A strict-correlation bound on the ground state of seven electrons hopping on 8 sites of a square lattice

A finite lattice model has seven spin-½ electrons, at most two per site. The sites are A (2,0), B (0,1), C (1,1), D (2,1), E (3,1), F (2,2), G (3,2), H (4,2):

      A
  B C D E
      F G H

The Coulomb pair energy 120/r is rounded to w = 120, 85, 60, 54, 42, 40, 38, 29 at squared distances r² = 1, 2, 4, 5, 8, 9, 10, 17. A pair on one site has w = 180. An attraction −w to each of A and G (−180 on the site itself) gives the rounded site energies v = A −234, B −92, C −139, D −205, E −205, F −180, G −234, H −162. With n_i counting the particles on site i, the Hamiltonian is Ĥ = T + Σ v_i n_i + W, where W is the total repulsion and T hops with amplitude −t = −20 along the bonds AD, BC, CD, DE, DF, EG, FG, GH. E₀ is its lowest eigenvalue.

Bounds are rounded outwards (lower ones down, upper ones up). Gaps come from the printed numbers.

The pair energies are
    A   B   C   D   E   F   G   H
A 180  54  85 120  85  60  54  42
B     180 120  60  40  54  38  29
C         180 120  60  85  54  38
D             180 120 120  85  54
E                 180  85 120  85
F                     180 120  60
G                         180 120
H                             180

Upper bounds. Without hopping, the best configuration (list of occupied sites) is AABEFGH, with repulsion 1521 and site energy −1341, so E₀ ≤ 180. A trial vector from diagonalizing 3920 states of least |S_z| gives E₀ ≤ 109.50, with ⟨n⟩ = A 1.93, B 1.10, C 0.23, D 0.23, E 0.47, F 0.80, G 0.86, H 1.38. Gaps are relative to the 70.50 that hopping gains.

Lower bounds. For any potential u, Ĥ = (T + Σ (v_i + u_i) n_i) + (W − Σ u_i n_i). The first part describes free fermions, and is at least the sum of its lowest filled levels, which are rounded down here. The second is classical, and is at least its minimum over the 1016 configurations.
1. Take u = 0. The filled levels sum to −2·258.36 − 2·243.66 − 2·212.48 − 193.97 = −1622.97. The classical minimum is 1376, at ABBEFHH. So E₀ ≥ −246.97 (gap 506%).
2. Take u = −v, which leaves bare hopping. The filled levels sum to −2·47.74 − 2·27.00 − 2·13.89 + 0.00 = −177.26. The classical minimum is 1521 − 1341 = 180, at AABEFGH. So E₀ ≥ 2.74 (gap 151%).
3. Take the mean field of the trial occupations, Σ_{j≠i} w_ij ⟨n_j⟩ + 90⟨n_i⟩, rounded and shifted: u = (94, 0, 160, 267, 201, 141, 194, 70). The filled levels sum to −2·142.06 − 2·100.21 − 2·95.51 − 60.26 = −735.82. The classical minimum is 1583 − 986 = 597, at ABCDEGH. So E₀ ≥ −138.82 (gap 352%).
4. Maximize over u, which is Kohn–Sham theory with the strictly correlated functional, and round: u = (106, 0, 73, 165, 106, 77, 134, 62). The filled levels sum to −2·140.34 − 2·130.91 − 2·105.86 − 102.36 = −856.58. The classical minimum is 1488 − 558 = 930, at AABCFGH (tied with AABDFGH, AABDGGH, AABEFGH, ABCDGGH, ABCEFGH and ABCEFHH). So E₀ ≥ 73.42 (gap 51%).

Before u is rounded, mixtures of the free ground states and of the classical minima share one density, A 1.91, B 1.00, C 0.41, D 0.27, E 0.41, F 1.00, G 0.94, H 1.06 (uncertified). The determinant of the filled levels is itself a trial state, with energy at most 158.9. The gap of 36.08 has two sources: the trial vector lies 15.79 above step 4's sum of levels and 20.29 above its classical minimum. Eight of the vector's likeliest configurations are
configuration | repulsion W | Σu | W − Σu above its minimum | probability
AABEFGH | 1521 | 591 | 0 | 0.154
AABEFHH | 1453 | 519 | 4 | 0.143
AABFGHH | 1494 | 547 | 17 | 0.073
AABCFGH | 1488 | 558 | 0 | 0.059
AABBFGH | 1430 | 485 | 15 | 0.046
AABDFGH | 1580 | 650 | 0 | 0.042
AABCGGH | 1549 | 615 | 4 | 0.040
AABFGGH | 1587 | 619 | 38 | 0.033

Changing the hopping, with u optimized anew and each gap relative to that hopping's gain:
t | E₀ ≥, with u = 0 | E₀ ≥, best u | E₀ ≤ | gap
2 | −177.8 | 172.71 | 178.06 | 276%
8 | −193.3 | 146.39 | 163.13 | 99.23%
20 | −247.0 | 73.42 | 109.50 | 51%
80 | −651.8 | −415.27 | −346.16 | 13%
200 | −1675.9 | −1463.97 | −1376.41 | 5.6%